Six quantum particles joined as a chain of six: bounds from springs

Six distinguishable particles of mass 1 move in the three-dimensional continuum at zero total momentum. They are bonded along 12, 23, 34, 45, 56, and H = Σpᵢ²/2mᵢ + Σ_bonds v(r), with ħ = 1. Bound the ground-state energy E for v = −1/√r and v = r⁴.

Bounds are rounded outwards (lower ones down, upper ones up), and the constants in their formulas in the safe direction. Percentages come from the printed numbers.

If the kinetic energy is at least Σap², with each p conjugate to its bond, then E is at least the sum of the lowest levels e(a) of ap² + v. The naive split divides each particle's 1/2m equally among its bonds. Any springs kr²/2 on the bonds give a split that wastes nothing: if their ground state has ⟨r²⟩ = (3/2)D on a bond, then a = kD²/2 and p = Σₗ⟨rₗ·r⟩pₗ/⟨r²⟩ (optimized Hall–Post). In the tables D, a and e are rounded down in turn, and sums count each bond of a row. For k = 1 the normal modes' z = ω² solve (z − 1)(z − 2)(z − 3)(z² − 4z + 1) = 0, and are 0.268, 1, 2, 3, 3.73, so Σω = ΣD ≈ 6.60.
bonds | naive a | D | a
12, 56 | 1/2 + 1/4 = 3/4 | 1.358541 | 0.922816
23, 45 | 1/4 + 1/4 = 1/2 | 1.295385 | 0.839011
34 | 1/4 + 1/4 = 1/2 | 1.287901 | 0.829344

For v = −1/√r, scaling gives e(a) ≥ −0.438042/a^(1/3). The best springs obey k ∝ 1/D^(5/4), solved by iteration (0.05 s) and rounded.
bond | naive e | e at k = 1 | tuned k | D | a | e
12 (×2) | −0.4822 | −0.449930 | 0.85 | 1.46846 | 0.91645 | −0.450969
23 (×2) | −0.5519 | −0.464437 | 0.98 | 1.31200 | 0.84345 | −0.463621
34 | −0.5519 | −0.466235 | 1 | 1.29006 | 0.83212 | −0.465716
Summing over bonds gives E ≥ −2.6201 (naive), −2.294969 (k = 1) and −2.294896 (tuned k). Parabolas α + 0.0174 kr²/2 that touch v lie above it, so envelope theory gives Σα + (3/2)Σω ≤ −3.1469 + 9.5370 × √0.0174, and E ≤ −1.8888. A Gaussian with variances sD has ⟨H⟩ ≤ 2.3843/s − 3.9767/s^(1/4), so E ≤ −2.2281 at s = 3.21. Write it as exp(−ρ²/4s). Any function of this hyperradius ρ sees at most −0.63582∇² − 7.6592/√ρ in 15 dimensions, the operator that reproduces those terms, so E ≤ −2.2427. On a tree, a product of two-body ground states has no cross terms, so E ≤ 5 e(1) ≤ −2.1902, as e(1) ≤ −0.438041. A sum of 50 Gaussians reaches −2.2853 (12 s).
Thus −2.294896 ≤ E ≤ −2.2853. Relative to the best upper bound, the three splits fall short by 15%, 0.42% and 0.42%, and the envelope misses by 17%. Tuning the springs closes under 1% of the gap left at k = 1.

For v = r⁴, scaling gives e(a) ≥ 3.79967 a^(2/3). The best springs obey k ∝ D, solved by iteration (0.05 s) and rounded.
bond | naive e | e at k = 1 | tuned k | D | a | e
12 (×2) | 3.136 | 3.60154 | 1 | 1.359526 | 0.924155 | 3.60503
23 (×2) | 2.393 | 3.38005 | 0.97 | 1.314715 | 0.838310 | 3.37817
34 | 2.393 | 3.35404 | 0.96 | 1.313533 | 0.828177 | 3.35089
Summing over bonds gives E ≥ 13.451 (naive), 17.31722 (k = 1) and 17.31729 (tuned k). Parabolas α + 4.05 kr²/2 that touch v lie below it, so envelope theory gives Σα + (3/2)Σω ≥ −4.925 + 9.795 × √4.05, and E ≥ 14.787. A Gaussian with variances sD has ⟨H⟩ ≤ 2.4490/s + 133.19 s², so E ≤ 17.536 at s = 0.209. Functions of its hyperradius see at most −0.65307∇² + 0.52232 ρ⁴ in 15 dimensions, so E ≤ 17.468. On a tree, a product of two-body ground states has no cross terms, so E ≤ 5 e(1) ≤ 18.999, as e(1) ≤ 3.79968. A sum of 50 Gaussians reaches 17.338 (1.8 s).
Thus 17.31729 ≤ E ≤ 17.338. Relative to the best upper bound, the three splits fall short by 22%, 0.12% and 0.12%, and the envelope misses by 15%. Tuning the springs closes under 1% of the gap left at k = 1.